Zero-point energy of ²⁰⁵Tl¹⁶O from local energies

The ²Σ⁺ state of ²⁰⁵Tl¹⁶O, not rotating and with electron spin ignored, is modelled in cm⁻¹ on the whole line by

H = −2.556 d²/dx² + V, V = 24270y² − 2100y³ + 3800y⁴, y = 1 − e⁻ˣ < 1.

Here x = 1.5(r − 2.035) for a bond length r in Å, and the reduced mass 14.837 u gives the kinetic coefficient K = 2.556. V was fitted to CCSD(T)/def2-TZVPP energies from 1.81 to 2.46 Å (rms error 3 cm⁻¹ about its unrounded minimum) and made to keep a single well outside that range; the rounded numbers define H.

Enclose the lowest eigenvalue E₀, and test the spectroscopic formulas for ²⁰⁵Tl¹⁶O against it. All claims are about this model, not about experiment.

Bounds, including any figure marked "at least", are rounded outwards (lower ones down, upper ones up). Slacks and percentages come from the printed numbers.

Expanding, V = 24270(x² − 1.087x³ + 0.8697x⁴ + …). Perturbation theory then gives levels Y₀₀ + ωₑ(v + ½) − ωₑxₑ(v + ½)², with ωₑ = 2√(2.556·24270) = 498.13299, ωₑxₑ = 2.32333 and Dunham's constant Y₀₀ = 0.17353.

A Morse curve D(y − η)² has levels (2v + 1)√(KD)(1 − η) − K(v + ½)². With D = 23979.8 and η = 0, V minus that curve is about 290.2y² − 2100y³ + 3800y⁴, which is at least 0 (lowest at y = 0.000). So

E₀ ≥ √(2.556·23979.8) − 2.556/4 ≥ 246.93.

For A = d/dx + W(y), H = K A†A + U with U = V − KW² + K(1 − y)dW/dy, so E₀ ≥ min U. A linear W repeats the Morse comparison. A term wy² in W would cancel the −2100y³ at w ≈ −4.21, and keeps U bounded below for |w| < √(3800/2.556) = 38.6. Take

W = −0.5431 + 97.54y − 4.2y²,
U ≈ 248.558 + 0.02032y − 38.11y² − 5.777y³ + 3755y⁴.

U has minima 248.462 at y = −0.071 and 248.461 at y = 0.072, so E₀ ≥ 248.46. That removes 89% of the Morse bound's slack. It is still 0.20 under the best upper bound below, 248.6570694. In an uncertified grid solution the discarded K⟨A†A⟩ accounts for 0.00043 cm⁻¹, and the rest is the mean of U above the bound.

From above, take φ = exp(−97.13x − 97.7e⁻ˣ). Integrating by parts, 195.4⟨yⁿ⁺¹⟩ = (1.14 − n)⟨yⁿ⟩ + n⟨yⁿ⁻¹⟩, so ⟨y⟩ = 0.005834, ⟨y²⟩ = 0.0051218873, ⟨y³⟩ = 3.717×10⁻⁵ and ⟨y⁴⟩ = 7.8283×10⁻⁵. The kinetic energy is 2.556·97.13/2, and

E₀ ≤ ⟨H⟩ ≈ 124.13214 + 124.30821 − 0.07806 + 0.29748, at most 248.6598.

The local energy Hφ/φ ≈ 248.891 + 34.96y − 127.8y² − 2100y³ + 3800y⁴ has variance σ² = 4.3179. Also V ≥ 24060(y − 0.0005)² − 1, which puts E₁ above 736.8. Temple's inequality, E₀ ≥ ⟨H⟩ − σ²/(E₁ − ⟨H⟩), then lowers ⟨H⟩ by 4.3179/(736.8 − 248.6598) ≈ 0.00885, to E₀ ≥ 248.6509.

Now multiply φ by a polynomial F(y). Any positive ψ gives Barta's bound E₀ ≥ min Hψ/ψ, which is the factorization with W = −ψ′/ψ; a linear program chooses F for it. Temple's bound uses the F of lowest energy (Ritz's). Each slack is the distance below 248.6570694, relative to the anharmonic shift |E₀ − ωₑ/2| = 0.409.

degree ≤ | Barta | slack | Temple | slack | Ritz (upper) | time
0 | 203.07 | 11100% | 248.6509 | 1.5% | 248.6598 | 200 ms
2 | 246.03 | 642% | 248.6510 | 1.5% | 248.6598 | 400 ms
4 | 248.49 | 41% | 248.6570652 | 0.0010% | 248.6570702 | 500 ms
6 | 248.6558 | 0.31% | 248.6570692 | 4.9×10⁻⁵% | 248.6570694 | 800 ms
8 | 248.656993 | 0.019% | 248.6570693 | 2.4×10⁻⁵% | 248.6570694 | 1.1 s

Barta's certificate for degree ≤ 4 is F = 1 − 0.0272y + 0.064y² + 1.43y³ + 0.73y⁴. Its local energy dips to 3756 at y = −1.277, 248.493 at y = −0.070 and 248.497 at y = 0.071, while φ has an rms width of 0.071 in y. Sturm's theorem shows that neither F nor (H − 248.49)(Fφ)/φ has a root with y ≤ 1.

Barta's bound passes Temple's for φ alone at degree 6. For ²⁰⁵Tl¹⁶O the best enclosure is 248.6570693 ≤ E₀ ≤ 248.6570694 cm⁻¹. Hence ωₑ/2 = 249.066 is too high by at least 0.40, ωₑ/2 − ωₑxₑ/4 = 248.486 is too low by at least 0.17 and ωₑ/2 − ωₑxₑ/4 + Y₀₀ = 248.65919 is too high by at least 0.0021.

Gaps and ratios use the printed bounds unless stated. Intermediate decimals and uncertified values are each rounded from full precision, but the tested formulas use the printed constants. The final lower bound is the table's at degree 8, and the worked certificates are lower rungs.